An electron around a charged core in a ring: local-energy bounds

In effective atomic units, H = −½∇² + 1/r acts in the 2D continuum region 3 < r < 6, with ψ = 0 on both walls. States go as e^(imφ). Bound E, the lowest level with m = −2, from both sides. Levels are counted within that sector.

Bounds, including intermediate ones, are rounded outwards (lower ones down, upper ones up). Gaps and shortfalls come from the printed numbers.

Since 1/r ≥ 1/6, and the lowest level without it is at least 0.6448, E ≥ 0.8114.

Put r = 3 + 3x and write the radial function as f(x). On 0 < x < 1,
  Hf = [−(1 + 2x + x²)f″ − (1 + x)f′ + (10 + 6x)f]/(18 + 36x + 18x²).
The boundary conditions are f(0) = 0 and f(1) = 0. If f > 0 inside, E lies between the extremes of the local energy e = Hf/f (Barta). For e to stay finite, f needs f″(0) = −f′(0) and f″(1) = −½f′(1).

For f = a₀ + a₁x + a₂x² + a₃x³ + a₄x⁴ that means a₀ = 0, a₁ + 2a₂ = 0, a₀ + a₁ + a₂ + a₃ + a₄ = 0 and a₁ + 6a₂ + 15a₃ + 28a₄ = 0, so f = 26x − 13x² − 32x³ + 19x⁴ = x(1 − x)(26 + 13x − 19x²). Then e = (84 + 139x + 32x² − 19x³)/(78 + 195x + 99x² − 75x³ − 57x⁴), which is least near x = 0.59 and greatest at x = 0, so 0.844 ≤ E ≤ 14/13.

Degree 6 allows:
  f = x(1 − x)(84 + 42x − 8x² − 89x³ + 39x⁴) = 84x − 42x² − 50x³ − 81x⁴ + 128x⁵ − 39x⁶,
  f′ = 84 − 84x − 150x² − 324x³ + 640x⁴ − 234x⁵,
  f″ = −84 − 300x − 972x² + 2560x³ − 1170x⁴,
  (18 + 36x + 18x²)·Hf = 1308x + 1974x² − 594x³ − 4404x⁴ + 168x⁵ + 1782x⁶ − 234x⁷,
  e = (218 + 547x + 448x² − 286x³ − 258x⁴ + 39x⁵)/(252 + 630x + 480x² − 189x³ − 441x⁴ − 33x⁵ + 117x⁶).
Expand both polynomials in x^j(1 − x)^(6 − j):
j | numerator | denominator | ratio
0 | 218 | 252 | 0.8651
1 | 1855 | 2142 | 0.8660
2 | 6453 | 7410 | 0.8709
3 | 11336 | 13071 | 0.8673
4 | 10312 | 11952 | 0.8628
5 | 4500 | 5100 | 0.8824
6 | 708 | 816 | 0.8676
The denominators are positive, so f has no other zero and e is a weighted mean of the ratios. Rows 4 and 5, rounded outwards, prove 0.8627 ≤ E ≤ 0.8824. Subdivision sharpens that to 0.8650 ≤ E ≤ 0.8730, with e least at x = 0.

Degree 10 does better:
  f = x(1 − x)(362 + 181x − 39x² − 379x³ + 188x⁴ − 85x⁵ + 119x⁶ − 68x⁷ + 13x⁸) = 362x − 181x² − 220x³ − 340x⁴ + 567x⁵ − 273x⁶ + 204x⁷ − 187x⁸ + 81x⁹ − 13x¹⁰,
  f′ = 362 − 362x − 660x² − 1360x³ + 2835x⁴ − 1638x⁵ + 1428x⁶ − 1496x⁷ + 729x⁸ − 130x⁹,
  f″ = −362 − 1320x − 4080x² + 11340x³ − 8190x⁴ + 8568x⁵ − 10472x⁶ + 5832x⁷ − 1170x⁸,
  (18 + 36x + 18x²)·Hf = 5664x + 8466x² − 3126x³ − 16605x⁴ − 1095x⁵ + 2408x⁶ + 7014x⁷ + 99x⁸ − 4403x⁹ + 1656x¹⁰ − 78x¹¹,
  e = (5664 + 14130x + 11004x² − 5601x³ − 6696x⁴ − 4288x⁵ + 2726x⁶ + 2825x⁷ − 1578x⁸ + 78x⁹)/(6516 + 16290x + 12330x² − 4968x³ − 10962x⁴ − 1584x⁵ + 2466x⁶ + 1530x⁷ − 72x⁸ − 756x⁹ + 234x¹⁰).
Expand both polynomials in x^j(1 − x)^(10 − j):
j | numerator | denominator | ratio
0 | 5664 | 6516 | 0.869245
1 | 70770 | 81450 | 0.868877
2 | 393054 | 452160 | 0.869281
3 | 1270791 | 1462032 | 0.869195
4 | 2638569 | 3036222 | 0.869030
5 | 3661847 | 4213368 | 0.869102
6 | 3424911 | 3940236 | 0.869215
7 | 2123718 | 2443194 | 0.869238
8 | 833984 | 959616 | 0.869081
9 | 187320 | 215496 | 0.869250
10 | 18264 | 21024 | 0.868721
Rows 10 and 2 prove 0.868721 ≤ E ≤ 0.869281.

The next level in the sector is Δ ≈ 1.66 higher. Polynomials fitted to flatten e about a numerical solution's energy, checked exactly, give:
degree | lower | upper | gap/Δ | seconds
6 | 0.8664 | 0.8718 | 0.0033 | 0.008
8 | 0.86870 | 0.86961 | 5.5e-4 | 0.01
10 | 0.869127 | 0.869161 | 2.0e-5 | 0.02
12 | 0.8691426 | 0.8691445 | 1.1e-6 | 0.02
15 | 0.869143523 | 0.869143542 | 1.1e-8 | 0.03

At E ≈ 0.8691 the eigenfunction's series begins x − 0.5x² − 0.607x³ − 0.946x⁴ + 1.62x⁵, and f/362 begins x − 0.5x² − 0.608x³ − 0.939x⁴ + 1.57x⁵. The printed f of degree 10 has ⟨r⟩ ≈ 4.534, against 4.534 for the eigenfunction (both uncertified). Its bounds are 3.4e-4 Δ apart, while its mean energy agrees with E to 1e-8 Δ. The comparison bound falls short of the best upper bound by 0.035 Δ (potential's minimum).

Local-energy bounds on the lowest level at four values of m:
m | lower | upper
0 | 0.7670 | 0.7671
1 | 0.7926 | 0.7927
2 | 0.8691 | 0.8692
3 | 0.9957 | 0.9958
So E lies above the lowest levels of m = 0 and 1, and below every level of m = 3.